Is HMgCl linear or bent?

Let ρ be the departure of the H–Mg–Cl angle of HMgCl from 180°, in radians, and model the bend as motion in a whole plane with radius ρ. In cm⁻¹,

H = −6.8∇² + V, V = 3734ρ² + 188ρ⁴.

V was fitted to CCSD(T)/def2-TZVPP energies along a relaxed scan to ρ = 0.8 (rms error under 0.5 cm⁻¹), and K = 6.8 comes from the mass-weighted length of that path's inner part; the rounded numbers define H. Its levels E(n, ℓ) have n radial nodes and angular momentum ℓ. Bound γ = 1 − 4[E(0,1) − E(0,0)]/[E(1,0) − E(0,0)], which is −1 for a harmonic linear molecule and +1 for a rigidly bent one. All claims are about this model, not about experiment.

Bounds, including derived ones, are rounded outwards (lower ones down, upper ones up). Slacks come from the printed numbers.

V is lowest at 180°, with harmonic quantum 2√(6.8·3734) = 318.7. Put t = ρ². The uncertainty relation in sector ℓ is ⟨−∇²⟩⟨t⟩ ≥ (ℓ + 1)², so a line under V(t) gives a bound. V exceeds its tangent at t = b by 188(t − b)². For ℓ = 0, b = 0.04 gives −0.301 + 2√(6.8·3749.04), so E(0,0) ≥ 319.03. For ℓ = 1, b = 0.08 gives −1.203 + 4√(6.8·3764.08), so E(0,1) ≥ 638.74. For ℓ = 2, b = 0.1 gives −1.88 + 6√(6.8·3771.6), so E(0,2) ≥ 958.9.

From above, the radial function ρ^p exp(−kt) has ⟨tʲ⟩ = (p + 1)…(p + j)/(2k)ʲ and kinetic energy 2Kk(1 + ℓ²/p), or 2Kk at ℓ = 0. For ℓ = 0, p = 0 and k = 11.8 give kinetic energy 160.48000 and ⟨V⟩ = 158.22034 + 0.67509, so E(0,0) ≤ 319.3755. For ℓ = 1, p = 1 and k = 11.8 give kinetic energy 320.96000 and ⟨V⟩ = 316.44068 + 2.02528, so E(0,1) ≤ 639.4260. For ℓ = 2, p = 2 and k = 11.8 give kinetic energy 481.44000 and ⟨V⟩ = 474.66102 + 4.05056, so E(0,2) ≤ 960.1516.

Barta's bound, the least local energy Hψ/ψ of a nodeless radial function, can follow the shape of V. The function exp(−12.38803t)(1 + 0.462t)^1.4 has local energy

(319.361 + 295.65t + 54.5533t² + 79.7536t³ + 40.1275t⁴)/(1 + 0.462t)²,

which dips to 319.3615 at t = 0 and 319.3616 at t = 0.08. The table gives its minimum, checked by Sturm's theorem, and each bound's slack, which is its distance to the opposite bound in the last row of the final table, relative to the zero-point energy 319.4.

ℓ | Barta's function | bound | slack | slack of the tangent | slack from above
0 | exp(−12.38803t)(1 + 0.462t)^1.4 | 319.361 | 0.0040% | 0.11% | 0.00054%
1 | ρ exp(−13.0353t)(1 + 0.233t)^5.5 | 639.406 | 0.0059% | 0.21% | 0.00040%
2 | ρ² exp(−13.3557t)(1 + 0.187t)^8.5 | 960.117 | 0.0099% | 0.39% | 0.00095%

E(1,0) has a node, so Barta's bound does not reach it. Write V = −5.4332 + 3797.92ρ² + 188(ρ² − 0.17)², and replace the square of R = ρ² − 0.17 by RPR ≤ R², where P projects on N states of the oscillator in front, as Bazley and Fox do. That lowers every level and leaves a finite matrix. With Ritz values from above, in N + 1 states:

N | E(0,0) | E(0,1) | E(0,2) | E(1,0) | γ | time
1 | [319.03, 319.38] | [638.75, 639.43] | [959.1, 960.2] | [959.1, 960.9] | [−1.004, −0.990] | 10 ms
2 | [319.37378, 319.37379] | [639.42472, 639.42473] | [960.14856, 960.14858] | [959.4, 960.9] | [−1.0003, −0.9955] | 10 ms
3 | [319.37378, 319.37379] | [639.42472, 639.42473] | [960.14856, 960.14858] | [960.82359, 960.82362] | [−0.995798, −0.995797] | 10 ms

So in this model HMgCl is close to the linear limit. E(1,0) − E(0,2), which is zero for an oscillator, lies in [0.67501, 0.67506]; first order in 188ρ⁴ gives 2·188·6.8/3734 = 0.685.

Gaps and ratios use the printed bounds unless stated. Intermediate decimals and uncertified values are each rounded from full precision. The verdict uses the row N = 3.